Casimir bounds for spins 1 and 3/2 on a pair of butterflies sharing a wing tip

Sites 1, 2, 5, 6 have spin s = 3/2; sites 3, 4, 7 have spin s = 1. H = Σ J Sᵢ·Sⱼ over 10 bonds:
J = 1 on 1–2, 1–3, 1–4, 2–3, 2–4, 4–5, 4–6, 5–6, 5–7, 6–7
Bound E₀, the lowest of its 6912 energies, by splitting H into solvable pieces.

Bounds are rounded outwards (lower ones down, upper ones up). Gaps, the slack and its shares come from the printed numbers.

If H is a sum of pieces, E₀ is at least the sum of their lowest eigenvalues. S(A) sums the spins on the sites A, so S(A)² = Σ s(s+1) + 2Σ Sᵢ·Sⱼ. Two such spins of sizes a and b, coupled to c (written a ⊗ b → c), have S(A)·S(B) = [c(c+1) − a(a+1) − b(b+1)]/2. Images are under the 8 symmetries generated by (5 6), (1 2) and (1 5)(2 6)(3 7).

Minimizing each bond, E₀ ≥ −2×(3/2)×(3/2 + 1) − 8×1×(3/2 + 1) = −27.5. That would need S₄·S(1,2,5,6) = −4×2.5 = −10, below its minimum −7.

A star is a site with some of its neighbours. A linear program shares the couplings among stars:
  0.5 S₄·S(1,2,5,6) ≥ −0.5×1×(6 + 1) = −3.5
  0.5 S₁·S(2,3,4) ≥ −0.5×(3/2)×(7/2 + 1) = −3.375; likewise S₂·S(1,3,4), S₅·S(4,6,7) and S₆·S(4,5,7)
  0.5 S₃·S(1,2) ≥ −0.5×1×(3 + 1) = −2; likewise S₇·S(5,6)
Pairs in several pieces get their full J: 2×0.5 = 1 on 1–2, 1–3, 1–4 (and pairs equivalent by symmetry). So E₀ ≥ −3.5 − 4×3.375 − 2×2 = −21. No weights do better: ⟨Sᵢ·Sⱼ⟩ = −3 on 1–2, 5–6; −2 on 1–3, 2–3, 5–7, 6–7; −1.75 on 1–4, 2–4, 4–5, 4–6 obeys all such inequalities at this energy. But it makes S(1,2,3)² = 9.5 + 2×(−3 − 2×2) = −4.5, below its minimum 0.

Adding triangles:
  S₄·S(1,2,5,6) ≥ −1×(6 + 1) = −7
  0.5 S(1,2,3)² ≥ 0; likewise S(5,6,7)²
Subtract the squares' s(s+1) terms, 1×2 + 2×3.75 = 9.5. So E₀ ≥ −7 − 9.5 = −16.5. Bicliques such as S(1,2)·S(3,4) gain nothing.

S(A)², S(B)² and S(A)·S(B) commute, so mixed pieces are solvable too, bonded or not:
  (1/9) S(1,2)·S(3,4,7) + (1/9) S(1,2)² is least at 2 ⊗ 3 → 1: (1/9)×(−8) + (1/9)×6 = −2/9 [2 images]
  −(1/9) S(1,2)·S(5,6,7) + (1/72) S(1,2)² + (1/12) S(5,6,7)² is least at 3 ⊗ 2 → 5: −(1/9)×6 + (1/72)×12 + (1/12)×6 = 0 [2 images]
  (8/9) S₄·S(1,2,5,6) + (1/9) S(1,2,5,6)² is least at 1 ⊗ 4 → 3: (8/9)×(−5) + (1/9)×20 = −20/9
  (13/18) S₃·S(1,2) + (13/72) S(1,2)² is least at 1 ⊗ 2 → 1: (13/18)×(−3) + (13/72)×6 = −13/12 [2 images]
Pairs in several pieces get their full J: 13/36 + 2×2/9 + 1/6 + 1/36 = 1 on 1–2; 13/18 + 1/6 + 1/9 = 1 on 1–3; 8/9 + 1/9 = 1 on 1–4; 2/9 − 2×1/9 = 0 on 1–5; 1/9 − 1/9 = 0 on 1–7 (and pairs equivalent by symmetry). Subtract the squares' s(s+1) terms, 2×(15/4) + (1/6)×2 = 47/6. So E₀ ≥ −2×2/9 − 20/9 − 2×13/12 − 47/6 = −38/3.

Any state's mean energy bounds E₀ from above. A collinear state with 3, 4, 7 down frustrates 1–2, 5–6 and gives −8×1.5 + 2×2.25 = −7.5. In a coupled state Sᵢ acts as gᵢS(A) (projection theorem), with g = 1 at first. Joining A to B adds the energy K times the product S(A)·S(B), where K = Σ J gᵢgⱼ over the bonds between them:
  S₅ with S₆, 3/2 ⊗ 3/2 → 2: product (6 − 3.75 − 3.75)/2 = −0.75, K = 1, energy −0.75; g scales by 1/2 and 1/2.
  S(5,6) with S₇, 2 ⊗ 1 → 1: product (2 − 6 − 2)/2 = −3, K = 2×1×(1/2) = 1, energy −3; g scales by (6 − 3)/2 = 3/2 and −1/2.
  S₁ with S₂, 3/2 ⊗ 3/2 → 2: product (6 − 3.75 − 3.75)/2 = −0.75, K = 1, energy −0.75; g scales by 1/2 and 1/2.
  S(1,2) with S₃, 2 ⊗ 1 → 1: product (2 − 6 − 2)/2 = −3, K = 2×1×(1/2) = 1, energy −3; g scales by (6 − 3)/2 = 3/2 and −1/2.
  S(1,2,3) with S(5,6,7), 1 ⊗ 1 → 2: product (6 − 2 − 2)/2 = 1, K = 0, energy 0; g scales by 1/2 and 1/2.
  S(1,2,3,5,6,7) with S₄, 2 ⊗ 1 → 1: product (2 − 6 − 2)/2 = −3, K = 4×1×(3/8) = 1.5, energy −4.5.
So E₀ ≤ −2×0.75 − 2×3 − 4.5 = −12, with S = 1.

method | certified E₀ | relative gap to −12.189
10 bonds | ≥ −27.500 | 126%
+ 29 stars | ≥ −21.000 | 72%
+ 4 triangles | ≥ −16.500 | 35%
+ 2 bicliques | ≥ −16.500 | 35%
7 pieces as above | ≥ −12.667 | 3.9%
SDP, ⟨O†O⟩ ≥ 0 for O linear in the spins (7 moments, <0.1 s) | ≥ −15.501 | 27%
SDP, O quadratic (61 moments, <0.1 s) | ≥ −12.449 | 2.1%
collinear | ≤ −7.500 | 38%
coupled | ≤ −12.000 | 1.6%
diagonalization (blocks ≤ 220, <0.1 s) | −12.190 to −12.189 | 0

Uncertified ⟨Sᵢ·Sⱼ⟩, averaged over images, in the ground state (coupled state in brackets): −0.75 (−0.75) on 1–2, −1.47 (−1.50) on 1–3, −1.20 (−1.13) on 1–4. The last split's slack, −12.189 + 12.667 = 0.478, divides among its pieces by how far their means in that state (from unrounded correlations) exceed their minima:
piece | mean | minimum | share with images
(1/9) S(1,2)·S(3,4,7) + (1/9) S(1,2)² | −0.092 | −2/9 | 54%
−(1/9) S(1,2)·S(5,6,7) + (1/72) S(1,2)² + (1/12) S(5,6,7)² | 0.065 | 0 | 27%
(13/18) S₃·S(1,2) + (13/72) S(1,2)² | −1.044 | −13/12 | 16%
(8/9) S₄·S(1,2,5,6) + (1/9) S(1,2,5,6)² | −2.2146 | −20/9 | 2%
Rounding makes the shares total 99%.

Diagonalization finds S = 1 for the ground state. It puts other total spins, led by 0, above −12.072, so at least 0.117 higher.